Onsager's bound for 5 fermions with four internal states around a charge 5

In atomic units and in the continuum, five fermions of unit mass, each with four internal states, around a fixed charge 5 have H = Σ (pᵢ²/2 − 5/rᵢ) + Σ 1/rᵢⱼ, with ten pairs. Bound the lowest energy E.

Final and intermediate bounds are rounded outwards (lower ones down, upper ones up), with their coefficients rounded in the safe direction. Gaps and percentages come from the printed numbers.

1. Bare shells. The repulsion is positive and can be dropped. The levels −25/(2n²), with 4n² places each, fill as 4, 1, so E ≥ −(25/2)·(4 + 1/4) = −425/8 ≥ −53.13.

2. Screened shells. Let v = δ/(e^(δr) − 1). Lowering the centrifugal 1/r² to v² + δv makes −5v solvable (Eckart), with levels −(5/n − nδ/2)²/2 for all ℓ < n. Once n²δ ≥ 10 a level counts as 0, which is higher. Their filled sum is at least
S = −2(5 − δ/2)² = −50 + 10δ − δ²/2, if δ ≥ 5/2, which unbinds n = 2 and leaves 1 of the 5 at zero energy.
A cloud with potential Q(1/r − v) turns p²/2 − 5/r into Q/5 of the screened operator plus 1 − Q/5 of the bare one, and each is filled separately.

3. Onsager's inequality. The kernel (1 − e^(−μr))/r < 1/r is positive definite, and completing its square about a potential u(r)/r with u(0) = 0 gives Σ 1/rᵢⱼ ≥ Σ u(rᵢ)/rᵢ − ½∫(u′² + u″²/μ²)dr − 5μ/2. For u = Q(1 − rv) the integral term is Q²(δ + δ³/(5μ²))(15 − π²)/36, and (15 − π²)/36 < 1/7. The best μ/δ is near (4Q²/175)^(1/3). Here and below, the rows show the best Q from a scan of integers, and a few others.
Q = 2, μ = 0.45δ: E ≥ (2/5)S − (3/5)·53.13 − (4/7 + 4/(35·0.45²) + 5·0.45/2)δ ≥ −51.88 + 1.739δ − 0.2δ², at least −48.11 for δ = 4.3.
Q = 3, μ = 0.59δ: E ≥ (3/5)S − (2/5)·53.13 − (9/7 + 9/(35·0.59²) + 5·0.59/2)δ ≥ −51.26 + 2.500δ − 0.3δ², at least −46.06 for δ = 4.2.
Q = 5, μ = 0.83δ: E ≥ S − (25/7 + 25/(35·0.83²) + 5·0.83/2)δ ≥ −50 + 3.316δ − 0.5δ², at least −44.51 for δ = 3.3.

4. A trial state. For this bound, take the filling 1s⁴ 2s¹, which needn't be the atom's own. Average over determinants and drop exchange. By Newton's theorem each pair repels by at most ⟨1/r⟩ of its later member, so each subshell sees a point charge Z* and can be hydrogenic. Within a nodeless one there is a further factor 1 − C(4n, 2n)/16ⁿ, at most 5/8 for 1s. Some combination of hydrogenic 1s and 2s is orthogonal to the 1s already chosen, and serves as 2s with energy at most −Z*²/8.
1s⁴: Z* = 5 − 1.5·5/8 = 4.0625, energy −4·4.0625²/2 ≤ −33.00
2s¹: Z* = 5 − 4 = 1, energy −1²/8 ≤ −0.12
The sum gives E ≤ −33.12.

Result: −44.51 ≤ E ≤ −33.12. Relative to the trial state's total binding, 33.12, the gaps are 60.4% (no repulsion) and 34.4% (Onsager). Screening with Q = 5 closes 43.1% of the first gap.

Second case. Five fermions of unit mass, each with four internal states, around a fixed charge 6 have H = Σ (pᵢ²/2 − 6/rᵢ) + Σ 1/rᵢⱼ, with ten pairs.

1. Bare shells. The levels −18/n², with 4n² places each, fill as 4, 1, so E ≥ −18·(4 + 1/4) = −76.5.

2. Screened shells. Their filled sum is at least
S = −2(6 − δ/2)² = −72 + 12δ − δ²/2, if δ ≥ 3, which unbinds n = 2 and leaves 1 of the 5 at zero energy.

3. Onsager's inequality. The kernel (1 − e^(−μr))/r < 1/r is positive definite, and completing its square about a potential u(r)/r with u(0) = 0 gives Σ 1/rᵢⱼ ≥ Σ u(rᵢ)/rᵢ − ½∫(u′² + u″²/μ²)dr − 5μ/2. The best μ/δ is near (4Q²/175)^(1/3).
Q = 2, μ = 0.45δ: E ≥ (1/3)S − (2/3)·76.5 − (4/7 + 4/(35·0.45²) + 5·0.45/2)δ ≥ −75 + 1.739δ − 0.1667δ², at least −70.47 for δ = 5.2.
Q = 3, μ = 0.59δ: E ≥ (1/2)S − (1/2)·76.5 − (9/7 + 9/(35·0.59²) + 5·0.59/2)δ ≥ −74.25 + 2.500δ − 0.25δ², at least −68 for δ = 5.
Q = 5, μ = 0.83δ: E ≥ (5/6)S − (1/6)·76.5 − (25/7 + 25/(35·0.83²) + 5·0.83/2)δ ≥ −72.75 + 3.316δ − 0.4167δ², at least −66.16 for δ = 4.
Q = 6, μ = 0.94δ: E ≥ S − (36/7 + 36/(35·0.94²) + 5·0.94/2)δ ≥ −72 + 3.343δ − 0.5δ², at least −66.42 for δ = 3.3.

4. A trial state.
1s⁴: Z* = 6 − 1.5·5/8 = 5.0625, energy −4·5.0625²/2 ≤ −51.25
2s¹: Z* = 6 − 4 = 2, energy −2²/8 = −0.5
The sum gives E ≤ −51.75.

Result: −66.16 ≤ E ≤ −51.75. Relative to the trial state's total binding, 51.75, the gaps are 47.8% (no repulsion) and 27.8% (Onsager). Screening with Q = 5 closes 41.8% of the first gap.

Uncertified slack: at Q = 5 and δ = 4 the true one-particle levels are 1s⁴ −9.656, 2s¹ −0.346. They sum to about −38.97, against (5/6)S − (1/6)·76.5 ≈ −39.42, so step 2 loses 0.45. A numerical mean field with exchange gives −52.27, which is 0.52 below the trial bound. That leaves 13.44 of the gap 14.41 to Onsager's step and that estimate's own error.